Rotating before bounding: eight Pauli strings on three qubits

Each site has a spin ½ with Pauli matrices X, Y, Z, and a string is a product of these. Enclose the lowest eigenvalue E₀ of
  (a) H = Z₂ − X₁X₂ + Z₁X₂ + Y₁X₂ − Y₁Z₂ + X₁X₃ − X₁Z₂X₃ + X₁Y₂X₃
  (b) H = Z₂ + 2X₁X₂ − Z₁X₂ + Y₁X₂ − Y₁Z₂ − X₁X₃ + X₁Z₂X₃ − 2X₁Y₂X₃
  (c) H = −3Z₂ − 3X₁X₂ + 3Z₁X₂ − Y₁X₂ − 2Y₁Z₂ + 2X₁X₃ − X₁Z₂X₃ + 2X₁Y₂X₃

Bounds, including intermediate ones, are rounded outwards (lower ones down, upper ones up). Percentages come from the rounded numbers as printed.

(a) A sum Σ aP of mutually anticommuting strings squares to Σ a², so it is at least −√(Σ a²). Splitting the terms into such groups,
  −X₁X₂ + Z₁X₂ + Y₁X₂ + Z₂ ≥ −√(1 + 1 + 1 + 1) = −2
  −Y₁Z₂ + X₁X₃ ≥ −√(1 + 1) = −√2
  −X₁Z₂X₃ + X₁Y₂X₃ ≥ −√(1 + 1) = −√2
and E₀ ≥ −2 − 2√2 ≥ −4.8285.

A unitary U = exp(iθG/2) keeps the spectrum but changes this bound, so G and θ can be chosen to improve it. A string P that anticommutes with G becomes U†PU = cP + i·sPG, where c = cos θ and s = sin θ. G = X₁X₂X₃ with c = 0.6, s = −0.8 sends
  Z₂ → 0.6Z₂ + 0.8X₁Y₂X₃, Z₁X₂ → 0.6Z₁X₂ + 0.8Y₁X₃, Y₁X₂ → 0.6Y₁X₂ − 0.8Z₁X₃, −X₁Z₂X₃ → −0.6X₁Z₂X₃ − 0.8Y₂, X₁Y₂X₃ → 0.6X₁Y₂X₃ − 0.8Z₂
and gives H′ = −0.2Z₂ + 1.4X₁Y₂X₃ − X₁X₂ + 0.6Z₁X₂ + 0.8Y₁X₃ + 0.6Y₁X₂ − 0.8Z₁X₃ − Y₁Z₂ + X₁X₃ − 0.6X₁Z₂X₃ − 0.8Y₂.

Grouping again,
  −X₁X₂ − 0.8Z₁X₃ + 0.8Y₁X₃ − 0.6X₁Z₂X₃ + 1.4X₁Y₂X₃ ≥ −2.145
  0.6Z₁X₂ − 0.2Z₂ − 0.8Y₂ ≥ −1.02
  0.6Y₁X₂ − Y₁Z₂ + X₁X₃ ≥ −1.537
so E₀ ≥ −4.702.

For an upper bound, use the original H and take these blocks side by side (unnormalized, with Z = 1 on ↑):
  (1 + i)|↑↑⟩ − 6|↑↓⟩ + (−2 + 3i)|↓↑⟩ + (−4 + 3i)|↓↓⟩ on sites 1 and 2, with ⟨X₁⟩ = ⟨X₁Y₂⟩ = 25/38, ⟨Z₂⟩ = ⟨X₁Z₂⟩ = ⟨Z₁X₂⟩ = −23/38, ⟨X₁X₂⟩ = 11/38, ⟨Y₁X₂⟩ = −11/38, ⟨Y₁Z₂⟩ = 23/38
  |↑⟩ − |↓⟩ on site 3, with ⟨X₃⟩ = −1
A term's mean is the product of its parts' means in the blocks. This gives ⟨H⟩ = −23/38 − 11/38 − 23/38 − 11/38 − 23/38 + (25/38)·(−1) − (−23/38)·(−1) + (25/38)·(−1) = −82/19 ≤ −4.3157.

Hence −4.702 ≤ E₀ ≤ −4.3157, a gap of 9.0% of the trial energy's depth below the spectrum's mean (at 0). Numerically (uncertified) E₀ ≈ −4.3166, so the lower bound has over 99% of the slack.

(b) Grouping the terms,
  2X₁X₂ + Z₂ − 2X₁Y₂X₃ ≥ −√(4 + 1 + 4) = −3
  −Z₁X₂ + Y₁X₂ − X₁X₃ ≥ −√(1 + 1 + 1) = −√3
  −Y₁Z₂ + X₁Z₂X₃ ≥ −√(1 + 1) = −√2
and E₀ ≥ −3 − √2 − √3 ≥ −6.1463.

G = X₁X₂X₃ with c = 0.6, s = −0.8 sends
  Z₂ → 0.6Z₂ + 0.8X₁Y₂X₃, −Z₁X₂ → −0.6Z₁X₂ − 0.8Y₁X₃, Y₁X₂ → 0.6Y₁X₂ − 0.8Z₁X₃, X₁Z₂X₃ → 0.6X₁Z₂X₃ + 0.8Y₂, −2X₁Y₂X₃ → −1.2X₁Y₂X₃ + 1.6Z₂
and gives H′ = 2.2Z₂ − 0.4X₁Y₂X₃ + 2X₁X₂ − 0.6Z₁X₂ − 0.8Y₁X₃ + 0.6Y₁X₂ − 0.8Z₁X₃ − Y₁Z₂ − X₁X₃ + 0.6X₁Z₂X₃ + 0.8Y₂.

Grouping again,
  2X₁X₂ − 0.6Z₁X₂ + 0.6Y₁X₂ + 2.2Z₂ + 0.8Y₂ ≥ −3.194
  −Y₁Z₂ − X₁X₃ − 0.8Z₁X₃ ≥ −1.625
  −0.8Y₁X₃ + 0.6X₁Z₂X₃ − 0.4X₁Y₂X₃ ≥ −1.078
so E₀ ≥ −5.897.

For an upper bound, use the original H and take these blocks side by side:
  (3 − 4i)|↑↑⟩ + (4 − 4i)|↑↓⟩ + (1 + 2i)|↓↑⟩ − 7|↓↓⟩ on sites 1 and 2, with ⟨X₁⟩ = −22/37, ⟨Z₂⟩ = −17/37, ⟨X₁X₂⟩ = −50/111, ⟨X₁Y₂⟩ = −80/111, ⟨X₁Z₂⟩ = 46/111, ⟨Y₁X₂⟩ = −32/111, ⟨Y₁Z₂⟩ = 76/111, ⟨Z₁X₂⟩ = 70/111
  |↑⟩ − |↓⟩ on site 3, with ⟨X₃⟩ = −1
This gives ⟨H⟩ = −17/37 + 2·(−50/111) − 70/111 − 32/111 − 76/111 − (−22/37)·(−1) + (46/111)·(−1) − 2·(−80/111)·(−1) = −601/111 ≤ −5.4144.

Hence −5.897 ≤ E₀ ≤ −5.4144, a gap of 8.9% of the trial energy's depth below the spectrum's mean (at 0). Numerically E₀ ≈ −5.4253, so the lower bound has 98% of the slack.

(c) Grouping the terms,
  −3X₁X₂ + 3Z₁X₂ − Y₁X₂ − 3Z₂ ≥ −√(9 + 9 + 1 + 9) = −2√7
  −2Y₁Z₂ + 2X₁X₃ ≥ −√(4 + 4) = −2√2
  −X₁Z₂X₃ + 2X₁Y₂X₃ ≥ −√(1 + 4) = −√5
and E₀ ≥ −2√2 − √5 − 2√7 ≥ −10.3560.

G = X₁X₂X₃ with c = 0.96, s = −0.28 sends
  −3Z₂ → −2.88Z₂ − 0.84X₁Y₂X₃, 3Z₁X₂ → 2.88Z₁X₂ + 0.84Y₁X₃, −Y₁X₂ → −0.96Y₁X₂ + 0.28Z₁X₃, −X₁Z₂X₃ → −0.96X₁Z₂X₃ − 0.28Y₂, 2X₁Y₂X₃ → 1.92X₁Y₂X₃ − 0.56Z₂
and gives H′ = −3.44Z₂ + 1.08X₁Y₂X₃ − 3X₁X₂ + 2.88Z₁X₂ + 0.84Y₁X₃ − 0.96Y₁X₂ + 0.28Z₁X₃ − 2Y₁Z₂ + 2X₁X₃ − 0.96X₁Z₂X₃ − 0.28Y₂.

Grouping again,
  −3X₁X₂ + 2.88Z₁X₂ − 0.96Y₁X₂ − 3.44Z₂ − 0.28Y₂ ≥ −5.489
  −2Y₁Z₂ + 2X₁X₃ + 0.28Z₁X₃ ≥ −2.843
  0.84Y₁X₃ − 0.96X₁Z₂X₃ + 1.08X₁Y₂X₃ ≥ −1.672
so E₀ ≥ −10.004.

For an upper bound, use the original H and take these blocks side by side:
  6|↑↑⟩ + (−2 + 3i)|↑↓⟩ + (2 + 6i)|↓↑⟩ + (2 + 4i)|↓↓⟩ on sites 1 and 2, with ⟨X₁⟩ = 40/109, ⟨Z₂⟩ = 43/109, ⟨X₁X₂⟩ = 52/109, ⟨X₁Y₂⟩ = 84/109, ⟨X₁Z₂⟩ = 8/109, ⟨Y₁X₂⟩ = 12/109, ⟨Y₁Z₂⟩ = 100/109, ⟨Z₁X₂⟩ = −80/109
  |↑⟩ − |↓⟩ on site 3, with ⟨X₃⟩ = −1
This gives ⟨H⟩ = −3·(43/109) − 3·(52/109) + 3·(−80/109) − 12/109 − 2·(100/109) + 2·(40/109)·(−1) − (8/109)·(−1) + 2·(84/109)·(−1) = −977/109 ≤ −8.9633.

Hence −10.004 ≤ E₀ ≤ −8.9633, a gap of 12% of the trial energy's depth below the spectrum's mean (at 0). Numerically E₀ ≈ −8.9856, so the lower bound has 98% of the slack.